A strict-correlation bound on the ground state of four electrons hopping on 10 sites of a square lattice

A finite lattice model has four spin-polarized electrons, at most one per site. The sites are A (1,0), B (2,0), C (2,1), D (1,2), E (2,2), F (2,3), G (1,4), H (2,4), J (0,5), K (1,5):

    A B
      C
    D E
      F
    G H
  J K

The Coulomb pair energy 36/r is rounded to w = 36, 25, 18, 16, 13, 12, 11, 10, 9, 9, 8, 7, 7, 7 at squared distances r² = 1, 2, 4, 5, 8, 9, 10, 13, 16, 17, 20, 25, 26, 29. A neutralizing background, −(2/5)Σ_j w_ij, gives the rounded site energies v = A −55, B −60, C −72, D −71, E −79, F −77, G −74, H −71, J −53, K −64. With n_i counting the particles on site i, the Hamiltonian is Ĥ = T + Σ v_i n_i + W, where W is the total repulsion and T hops with amplitude −t = −10 along the bonds AB, BC, CE, DE, EF, FH, GH, GK, JK. E₀ is its lowest eigenvalue.

Bounds are rounded outwards (lower ones down, upper ones up). Gaps come from the printed numbers.

The pair energies are
   B  C  D  E  F  G  H  J  K
A 36 25 18 16 11  9  9  7  7
B    36 16 18 12  9  9  7  7
C       25 36 18 11 12  8  9
D          36 25 18 16 11 12
E             36 16 18 10 11
F                25 36 13 16
G                   36 25 36
H                      16 25
J                         36

Upper bounds. Without hopping, the best configuration (list of occupied sites) is BEHK, with repulsion 18 + 9 + 7 + 18 + 11 + 25 = 88 and site energy −274, so E₀ ≤ −186. A trial vector from diagonalizing 210 states gives E₀ ≤ −233.56, with ⟨n⟩ = A 0.30, B 0.57, C 0.23, D 0.28, E 0.58, F 0.30, G 0.27, H 0.57, J 0.34, K 0.56. Gaps are relative to the 47.56 that hopping gains.

Lower bounds. For any potential u, Ĥ = (T + Σ (v_i + u_i) n_i) + (W − Σ u_i n_i). The first part describes free fermions, and is at least the sum of its lowest filled levels, which are rounded down here. The second is classical, and is at least its minimum over the 210 configurations.
1. Take u = 0. The filled levels sum to −95.52 − 87.20 − 79.22 − 75.40 = −337.34. The classical minimum is 75, at BDHJ. So E₀ ≥ −262.34 (gap 61%).
2. Take u = −v, which leaves bare hopping. The filled levels sum to −20.24 − 16.55 − 12.34 − 8.03 = −57.16. The classical minimum is 88 − 274 = −186, at BEHK. So E₀ ≥ −243.16 (gap 20%).
3. Take the mean field of the trial occupations, Σ_{j≠i} w_ij ⟨n_j⟩, rounded and shifted: u = (7, 0, 28, 22, 17, 32, 30, 14, 6, 8). The filled levels sum to −74.87 − 68.89 − 67.03 − 61.75 = −272.54. The classical minimum is 99 − 97 = 2, at ACFG. So E₀ ≥ −270.54 (gap 78%).
4. Maximize over u, which is Kohn–Sham theory with the strictly correlated functional, and round: u = (0, 2, 18, 18, 24, 23, 24, 17, 1, 11). The filled levels sum to −74.77 − 70.03 − 66.96 − 61.59 = −273.35. The classical minimum is 99 − 65 = 34, at ACFG (tied with 10 others). So E₀ ≥ −239.35 (gap 12%).

Before u is rounded, mixtures of the free ground states and of the classical minima share one density, A 0.30, B 0.56, C 0.30, D 0.24, E 0.53, F 0.39, G 0.29, H 0.52, J 0.33, K 0.52 (uncertified; rounding makes them total 3.98). The determinant of the filled levels is itself a trial state, with energy at most −232.1. The gap of 5.79 has two sources: the trial vector lies 1.03 above step 4's sum of levels and 4.76 above its classical minimum. Eight of the vector's likeliest configurations are
configuration | repulsion W | Σu | W − Σu above its minimum | probability
BEHK | 18 + 9 + 7 + 18 + 11 + 25 = 88 | 54 | 0 | 0.112
BEHJ | 18 + 9 + 7 + 18 + 10 + 16 = 78 | 44 | 0 | 0.070
AEHK | 16 + 9 + 7 + 18 + 11 + 25 = 86 | 52 | 0 | 0.057
BDHK | 16 + 9 + 7 + 16 + 12 + 25 = 85 | 48 | 3 | 0.046
BEFK | 18 + 12 + 7 + 36 + 11 + 16 = 100 | 60 | 6 | 0.040
AEHJ | 16 + 9 + 7 + 18 + 10 + 16 = 76 | 42 | 0 | 0.035
BDFK | 16 + 12 + 7 + 25 + 12 + 16 = 88 | 54 | 0 | 0.032
BEGK | 18 + 9 + 7 + 16 + 11 + 36 = 97 | 61 | 2 | 0.030

Changing the hopping, with u optimized anew and each gap relative to that hopping's gain:
t | E₀ ≥, with u = 0 | E₀ ≥, best u | E₀ ≤ | gap
1 | −227.8 | −189.41 | −187.72 | 98%
2 | −229.8 | −194.53 | −191.41 | 58%
8 | −252.8 | −227.98 | −222.46 | 15%
10 | −262.4 | −239.35 | −233.56 | 12%
20 | −314.9 | −296.32 | −289.95 | 6.1%
80 | −654.3 | −639.02 | −632.15 | 1.5%